A wire network of seven cells at flux 1/5 per square

1 2 ·
3 3 4
5 6 7

Equal digits mark the unit squares of one cell, and thin wires follow the cells' outlines. With f = 1/5 flux quanta per square, bound the lowest eigenvalue λ of (−i d/ds − a)², where a is the vector potential along a wire and junctions are Kirchhoff. In a superconductor, λ sets the Little–Parks shift of Tc.

Bounds are rounded outwards (lower ones down, upper ones up). Percentages come from the printed bounds.

From the picture's lower left corner, the junctions are at A(1, 3), B(0, 2), C(1, 2), D(2, 2), E(0, 1), F(1, 1), G(2, 1), H(3, 1), I(1, 0), J(2, 0). A ring of length P whose flux is δ from an integer costs at least (2πδ/P)². Share out each wire's kinetic energy among rings:

cells enclosed | wires | P | flux | level | share | share×level ≥
1 | AB AC BC | 4 | 1/5 | π²/100 | 3/10 | 0.0296
2 | AC AD CD | 4 | 1/5 | π²/100 | 3/10 | 0.0296
3 | BC BE CD DG EF FG | 6 | 2/5 | 4π²/225 | 1/5 | 0.0350
4 | DG DH GH | 4 | 1/5 | π²/100 | 1/5 | 0.0197
5 | EF EI FI | 4 | 1/5 | π²/100 | 3/10 | 0.0296
7 | GH GJ HJ | 4 | 1/5 | π²/100 | 1/10 | 0.0098
1, 2 | AB AD BC CD | 6 | 2/5 | 4π²/225 | 1/5 | 0.0350
1, 3 | AB AC BE CD DG EF FG | 8 | 3/5 | π²/100 | 1/5 | 0.0197
3, 5 | BC BE CD DG EI FG FI | 8 | 3/5 | π²/100 | 1/10 | 0.0098
4, 7 | DG DH GJ HJ | 6 | 2/5 | 4π²/225 | 3/10 | 0.0526
5, 6 | EF EI FG GJ IJ | 6 | 2/5 | 4π²/225 | 1/5 | 0.0350
6, 7 | FG FI GH HJ IJ | 6 | 2/5 | 4π²/225 | 3/10 | 0.0526
1, 2, 3, 4, 5, 6 | AB AD BE DH EI GH GJ IJ | 12 | 7/5 | π²/225 | 1/5 | 0.0087
1, 2, 3, 4, 6, 7 | AB AD BE DH EF FI HJ IJ | 12 | 7/5 | π²/225 | 1/10 | 0.0043
2, 3, 4, 5, 6, 7 | AC AD BC BE DH EI HJ IJ | 12 | 7/5 | π²/225 | 1/5 | 0.0087

No wire's shares may exceed 1 in all, and each wire collects share×level from every ring through it. The phase θ is for later.

wire | cells beside it | ℓ | θ = 2πf∫x dy | share used | cost per probability
AB | 1 | 2 | 0 | 1 | 0.0296 + 0.0350 + 0.0197 + 0.0087 + 0.0043 = 0.0973
AC | 1, 2 | 1 | −2π/5 | 1 | 0.0296 + 0.0296 + 0.0197 + 0.0087 = 0.0876
AD | 2 | 2 | −4π/5 | 1 | 0.0296 + 0.0350 + 0.0087 + 0.0043 + 0.0087 = 0.0863
BC | 1, 3 | 1 | 0 | 1 | 0.0296 + 0.0350 + 0.0350 + 0.0098 + 0.0087 = 0.1181
BE | 3 | 1 | 0 | 1 | 0.0350 + 0.0197 + 0.0098 + 0.0087 + 0.0043 + 0.0087 = 0.0862
CD | 2, 3 | 1 | 0 | 1 | 0.0296 + 0.0350 + 0.0350 + 0.0197 + 0.0098 = 0.1291
DG | 3, 4 | 1 | −4π/5 | 1 | 0.0350 + 0.0197 + 0.0197 + 0.0098 + 0.0526 = 0.1368
DH | 4 | 2 | −6π/5 | 1 | 0.0197 + 0.0526 + 0.0087 + 0.0043 + 0.0087 = 0.0940
EF | 3, 5 | 1 | 0 | 1 | 0.0350 + 0.0296 + 0.0197 + 0.0350 + 0.0043 = 0.1236
EI | 5 | 2 | 0 | 1 | 0.0296 + 0.0098 + 0.0350 + 0.0087 + 0.0087 = 0.0918
FG | 3, 6 | 1 | 0 | 1 | 0.0350 + 0.0197 + 0.0098 + 0.0350 + 0.0526 = 0.1521
FI | 5, 6 | 1 | −2π/5 | 4/5 | 0.0296 + 0.0098 + 0.0526 + 0.0043 = 0.0963
GH | 4, 7 | 1 | 0 | 4/5 | 0.0197 + 0.0098 + 0.0526 + 0.0087 = 0.0908
GJ | 6, 7 | 1 | −4π/5 | 4/5 | 0.0098 + 0.0526 + 0.0350 + 0.0087 = 0.1061
HJ | 7 | 2 | −6π/5 | 1 | 0.0098 + 0.0526 + 0.0526 + 0.0043 + 0.0087 = 0.1280
IJ | 6 | 1 | 0 | 1 | 0.0350 + 0.0526 + 0.0087 + 0.0043 + 0.0087 = 0.1093

The cheapest wire bounds the whole, so λ ≥ 0.0862, set by BE. From above, London's trial state has constant modulus. If its phase winds (0, 0, 1, 0, 0, 0, 0) times around the cells, its loop currents 2πj obey Kirchhoff's equations, with lengths as resistances and winding − flux as the source:

4j₁ − j₂ − j₃ = −1/5
−j₁ + 4j₂ − j₃ = −1/5
−j₁ − j₂ + 6j₃ − j₄ − j₅ − j₆ = 1 − 2/5
−j₃ + 4j₄ − j₇ = −1/5
−j₃ + 4j₅ − j₆ = −1/5
−j₃ − j₅ + 4j₆ − j₇ = −1/5
−j₄ − j₆ + 4j₇ = −1/5

Thus j ≈ (−0.0489, −0.0489, 0.0533, −0.0572, −0.0544, −0.0708, −0.0820), and Σj×(right side) ≈ 0.1044. Times 4π², over the total length 21, this gives λ ≤ 0.1963. The windings (0, 0, 0, 0, 0, 0, 0) give the next-lowest value, 0.4311.

Solving on each wire gives an exact count. The levels below k² number Σ⌊kℓ/π⌋ plus the negative pivots of the Hermitian matrix with diagonal Σ cot kℓ and off-diagonals −Σexp(iθ)/sin kℓ.

Here every kℓ is below π, so only the pivots count.

k | pivots, A to J | count
0.4319 | 3.88, 4.75, 3.44, 3.50, 3.13, 4.69, 6.14, 2.03, 2.48, 0.0043 | 0
0.432 | 3.88, 4.75, 3.44, 3.49, 3.13, 4.68, 6.14, 2.02, 2.47, −0.00065 | 1

The count gives 0.186537 ≤ λ ≤ 0.186624. The rings reach 46% of that upper bound, and London's exceeds it by 5.2%.

The three methods at this and other fields:

flux f | rings' bound, best shares | λ | London's bound | windings
1/20 | 0.0146 | 0.0267 to 0.0268 | 0.0270 | (0, 0, 0, 0, 0, 0, 0)
1/10 | 0.0586 | 0.103 to 0.104 | 0.108 | (0, 0, 0, 0, 0, 0, 0)
1/5 | 0.0914 | 0.186537 to 0.186624 | 0.197 | (0, 0, 1, 0, 0, 0, 0)
3/10 | 0.124 | 0.323 to 0.324 | 0.401 | (0, 0, 1, 0, 0, 0, 0)
2/5 | 0.0915 | 0.422 to 0.423 | 0.550 | (0, 1, 1, 0, 0, 0, 1)
1/2 | 0.154 | 0.409 to 0.410 | 0.538 | (0, 1, 1, 0, 1, 0, 1)